Rydberg blockade on a king's graph with vacancies (19 atoms), at detuning Δ = 2

19 atoms sit on a square grid of spacing 1 (dots are empty):
  1  .  2  3  .
  4  .  5  6  7
  8  9  . 10 11
  . 12 13 14 15
 16  . 17 18 19
A radius of 1.6 blockades 41 pairs. No such pair may be doubly excited. In units of half the Rabi frequency, H = −Σ σˣᵢ − Δk on the allowed configurations, where k counts excited atoms and Δ = 2. Bound the lowest energy E₀.

Bounds, including those on Hψ/ψ, ⟨k⟩ and the cliques' levels, are rounded outwards (lower ones down, upper ones up). Widths come from the printed bounds.

Keeping the blockade only inside the cliques {1}, {2,3,5,6}, {4,8,9}, {7,10,11}, {12,13,17}, {14,15,18,19}, {16} enlarges the space, which can only lower the energy. Each clique is then a superatom whose drive grows as √size, with lowest level −(2 + √(4 + 4×4))/2 > −3.237, −(2 + √(4 + 4×3))/2 = −3 and −(2 + √(4 + 4×1))/2 > −2.415, so E₀ ≥ −2×3.237 − 3×3 − 2×2.415 = −20.304.

Off-diagonal elements are ≤ 0, so E₀ ≥ min Hψ/ψ for any ψ > 0 (Barta). The N(k) configurations with k excitations leave at most F(k) atoms free to be excited. Take ψ = 0.9ᵏ. Then Hψ/ψ (last column) is lowest for an excited set that leaves the most free:
k | N | such a set | its free atoms | F | −k/0.9 − 2k − 0.9F ≥
0 | 1 | {} | {1…19} | 19 | −17.1
1 | 19 | {1} | {2,3,5…19} | 17 | −18.42
2 | 130 | {1,16} | {2,3,5…11,13,14,15,17,18,19} | 15 | −19.73
3 | 407 | {1,8,16} | {2,3,5,6,7,10,11,13,14,15,17,18,19} | 13 | −21.04
4 | 617 | {1,2,8,16} | {7,10,11,13,14,15,17,18,19} | 9 | −20.55
5 | 453 | {1,8,16,17,19} | {2,3,5,6,7,10,11} | 7 | −21.86
6 | 156 | {1,2,8,16,17,19} | {7,10,11} | 3 | −21.37
7 | 22 | {1,2,7,8,13,15,16} | {} | 0 | −21.78
So this ψ gives E₀ ≥ −21.86. From above, ψ = 2ᵏ weights the rows by N×4ᵏ ≈ 1, 76, 2080, 26,048, 157,952, 463,872, 638,976, 360,448. The unrounded weights give ⟨k⟩ ≥ 5.693, so E₀ ≤ −(2 + 2/2)⟨k⟩ ≤ −17.07.

Now let ψ be any function of k. Barta gives E₀ ≥ −21.36 if every ratio r(k) = ψ(k+1)/ψ(k) has F(k)r(k) ≤ 21.36 − 2k − k/r(k−1). Rounding each down:
  r(0) = 21.36/19 → 1.1242
  r(1) = (21.36 − 2 − 1/1.1242)/17 → 1.0864
  r(2) = (21.36 − 4 − 2/1.0864)/15 → 1.0346
  r(3) = (21.36 − 6 − 3/1.0346)/13 → 0.9584
  r(4) = (21.36 − 8 − 4/0.9584)/9 → 1.0207
  r(5) = (21.36 − 10 − 5/1.0207)/7 → 0.923
  r(6) = (21.36 − 12 − 6/0.923)/3 → 0.9531
and finally 21.36 − 14 − 7/0.9531 ≈ 0.016 ≥ 0. This is a tridiagonal eigenproblem with squared off-diagonals (k+1)F(k) = 19, 34, 45, 52, 45, 42, 21. Rayleigh's upper bound replaces F(k) by its mean (k+1)N(k+1)/N(k), giving 19, 2²×130/19 ≈ 27.4, 3²×407/130 ≈ 28.2, 4²×617/407 ≈ 24.3, 5²×453/617 ≈ 18.4, 6²×156/453 ≈ 12.4, 7²×22/156 ≈ 6.91.

Barta's and Rayleigh's bounds, each optimized separately, with parameters counted after symmetry and widths relative to the 4.3194 that driving provably gains below −14:
  ψ(k), from the two tridiagonal eigenvalues (7 parameters): [−21.3579, −17.1348], 97.8%
  a factor per excited atom (19 parameters, 0.1 s): [−19.3847, −18.2483], 26%
  × a function of k (25 parameters): [−19.2089, −18.2514], 22%
  × a factor per free atom (40 parameters, 0.7 s): [−18.5801, −18.3109], 6.2%
  × pair factors at distance 2 in the blockade graph (81 parameters, 5 s): [−18.4535, −18.3135], 3.2%
  eigenvector (all 1805 configurations): [−18.3195, −18.3194]

Elsewhere ψ(k) gives [−4.27, −3.79] at Δ = −4, [−12.35, −9.08] at Δ = 0 and [−141.05, −140.34] at Δ = 20. For large Δ the ends approach −7Δ − 21/Δ and −7Δ − 6.91/Δ.